Uncertainty principles compared for a quadratic-plus-quartic potential in four dimensions

(a) A particle in four dimensions has H = −∇² + V with V = r⁴ + 9r² (ħ²/2m = 1). E₀ is its lowest energy. Find which inequalities for the kinetic energy T bound E₀, and how well.
(b) E₀ is its lowest energy with angular momentum ℓ = 1. The rest is as in (a).
(c) E₀ is its lowest energy with angular momentum ℓ = 3. The rest is as in (a).

Bounds are rounded outwards (lower ones down, upper ones up). Gaps and percentages come from the rounded numbers as printed.

(a) The ground state has no node, so work among radial states. Here ∇²ψ = ψ″ + 3ψ′/r, with weight r³.

The radial field r^q has divergence (q + 3)r^(q − 1), so Cauchy–Schwarz gives 4T⟨r^(2q)⟩ ≥ (q + 3)²⟨r^(q − 1)⟩². The power means ⟨r^k⟩^(1/k) grow with k.

Hardy, q = −1. T ≥ ⟨1/r²⟩, so H ≥ U = r⁴ + 9r² + 1/r², and
  r²(U − 6) = r⁶ + 9r⁴ − 6r² + 1 = 9(r² − 1/3)² + r⁶ ≥ 0
gives E₀ ≥ 6.

Coulomb, q = 0. With s = 1/⟨1/r⟩, T ≥ 9/(4s²), while ⟨r⁴⟩ ≥ s⁴ and ⟨r²⟩ ≥ s². So ⟨H⟩ ≥ F = s⁴ + 9s² + 9/(4s²), and
  s²(F − 73/8) = s⁶ + 9s⁴ − 73s²/8 + 9/4 = s²(s² − 1/2)² + 10(s² − 15/32)² + 27/512 ≥ 0
gives E₀ ≥ 73/8 = 9.125.

Heisenberg, q = 1. With s = √⟨r²⟩, T ≥ 4/s², while ⟨r⁴⟩ ≥ s⁴ and ⟨r²⟩ = s². So ⟨H⟩ ≥ F = s⁴ + 9s² + 4/s², and
  s²(F − 62/5) = s⁶ + 9s⁴ − 62s²/5 + 4 = (s² − 2/3)²(s² + 179/60) + (147/20)(s² − 38/63)² ≥ 0
gives E₀ ≥ 62/5 = 12.4.

Upper bound. The mean energy of any trial state is at least E₀. The state ψ = e^(−ar²/2) has ⟨rⁿ⁺²⟩/⟨rⁿ⟩ = (n + 4)/(2a), and kinetic energy 2a. So ⟨H⟩ = 2a + 6/a² + 18/a, which has a minimum near a = 3.29, and a = 10/3 gives E₀ ≤ 20/3 + 27/50 + 27/5 = 1891/150 < 12.607.

So 12.400 ≤ E₀ ≤ 12.607, a gap of 1.6% of the zero-point energy. Numerically (uncertified) E₀ ≈ 12.6018. On the same scale the lower bounds 6.000, 9.125 and 12.400 miss it by 52%, 28% and 1.6%, and the upper by 0.041%.

(b) Writing ψ = rYf(r), with Y a spherical harmonic, makes f a radial function in 6 dimensions, with ∇²f = f″ + 5f′/r and weight r⁵.

The radial field r^q has divergence (q + 5)r^(q − 1), so Cauchy–Schwarz gives 4T⟨r^(2q)⟩ ≥ (q + 5)²⟨r^(q − 1)⟩².

Hardy, q = −1. T ≥ 4⟨1/r²⟩, so H ≥ U = r⁴ + 9r² + 4/r², and
  r²(U − 62/5) = r⁶ + 9r⁴ − 62r²/5 + 4 = (r² − 2/3)²(r² + 179/60) + (147/20)(r² − 38/63)² ≥ 0
gives E₀ ≥ 62/5 = 12.4.

Coulomb, q = 0. With s = 1/⟨1/r⟩, T ≥ 25/(4s²), while ⟨r⁴⟩ ≥ s⁴ and ⟨r²⟩ ≥ s². So ⟨H⟩ ≥ F = s⁴ + 9s² + 25/(4s²), and
  s²(F − 125/8) = s⁶ + 9s⁴ − 125s²/8 + 25/4 = s²(s² − 3/4)² + (21/2)(s² − 37/48)² + 17/1536 ≥ 0
gives E₀ ≥ 125/8 > 15.62.

Heisenberg, q = 1. With s = √⟨r²⟩, T ≥ 9/s², while ⟨r⁴⟩ ≥ s⁴ and ⟨r²⟩ = s². So ⟨H⟩ ≥ F = s⁴ + 9s² + 9/s², and
  s²(F − 94/5) = s⁶ + 9s⁴ − 94s²/5 + 9 = s²(s² − 1)² + 11(s² − 9/10)² + 9/100 ≥ 0
gives E₀ ≥ 94/5 = 18.8.

Upper bound. The state f = e^(−ar²/2) has ⟨rⁿ⁺²⟩/⟨rⁿ⟩ = (n + 6)/(2a), and kinetic energy 3a. So ⟨H⟩ = 3a + 12/a² + 27/a, which has a minimum near a = 3.37, and a = 10/3 gives E₀ ≤ 10 + 27/25 + 81/10 = 959/50 = 19.18.

So 18.80 ≤ E₀ ≤ 19.18, a gap of 2.0% of the height above the bottom of the well. Numerically (uncertified) E₀ ≈ 19.172. On the same scale the lower bounds 12.40, 15.62 and 18.80 miss it by 35%, 19% and 1.9%, and the upper by 0.042%.

(c) Writing ψ = r³Yf(r), with Y a spherical harmonic, makes f a radial function in 10 dimensions, with ∇²f = f″ + 9f′/r and weight r⁹.

The radial field r^q has divergence (q + 9)r^(q − 1), so Cauchy–Schwarz gives 4T⟨r^(2q)⟩ ≥ (q + 9)²⟨r^(q − 1)⟩².

Hardy, q = −1. T ≥ 16⟨1/r²⟩, so H ≥ U = r⁴ + 9r² + 16/r², and
  r²(U − 51/2) = r⁶ + 9r⁴ − 51r²/2 + 16 = r²(r² − 1)² + 11(r² − 53/44)² + 7/176 ≥ 0
gives E₀ ≥ 51/2 = 25.5.

Coulomb, q = 0. With s = 1/⟨1/r⟩, T ≥ 81/(4s²), while ⟨r⁴⟩ ≥ s⁴ and ⟨r²⟩ ≥ s². So ⟨H⟩ ≥ F = s⁴ + 9s² + 81/(4s²), and
  s²(F − 231/8) = s⁶ + 9s⁴ − 231s²/8 + 81/4 = s²(s² − 3/2)² + 12(s² − 83/64)² + 69/1024 ≥ 0
gives E₀ ≥ 231/8 = 28.875.

Heisenberg, q = 1. With s = √⟨r²⟩, T ≥ 25/s², while ⟨r⁴⟩ ≥ s⁴ and ⟨r²⟩ = s². So ⟨H⟩ ≥ F = s⁴ + 9s² + 25/s², and
  s²(F − 129/4) = s⁶ + 9s⁴ − 129s²/4 + 25 = s²(s² − 3/2)² + 12(s² − 23/16)² + 13/64 ≥ 0
gives E₀ ≥ 129/4 = 32.25.

Upper bound. The state f = e^(−ar²/2) has ⟨rⁿ⁺²⟩/⟨rⁿ⟩ = (n + 10)/(2a), and kinetic energy 5a. So ⟨H⟩ = 5a + 30/a² + 45/a, which has a minimum near a = 3.52, and a = 7/2 gives E₀ ≤ 35/2 + 120/49 + 90/7 = 3215/98 < 32.807.

So 32.250 ≤ E₀ ≤ 32.807, a gap of 1.7% of the height above the bottom of the well. Numerically (uncertified) E₀ ≈ 32.7927. On the same scale the lower bounds 25.500, 28.875 and 32.250 miss it by 22%, 12% and 1.7%, and the upper by 0.044%.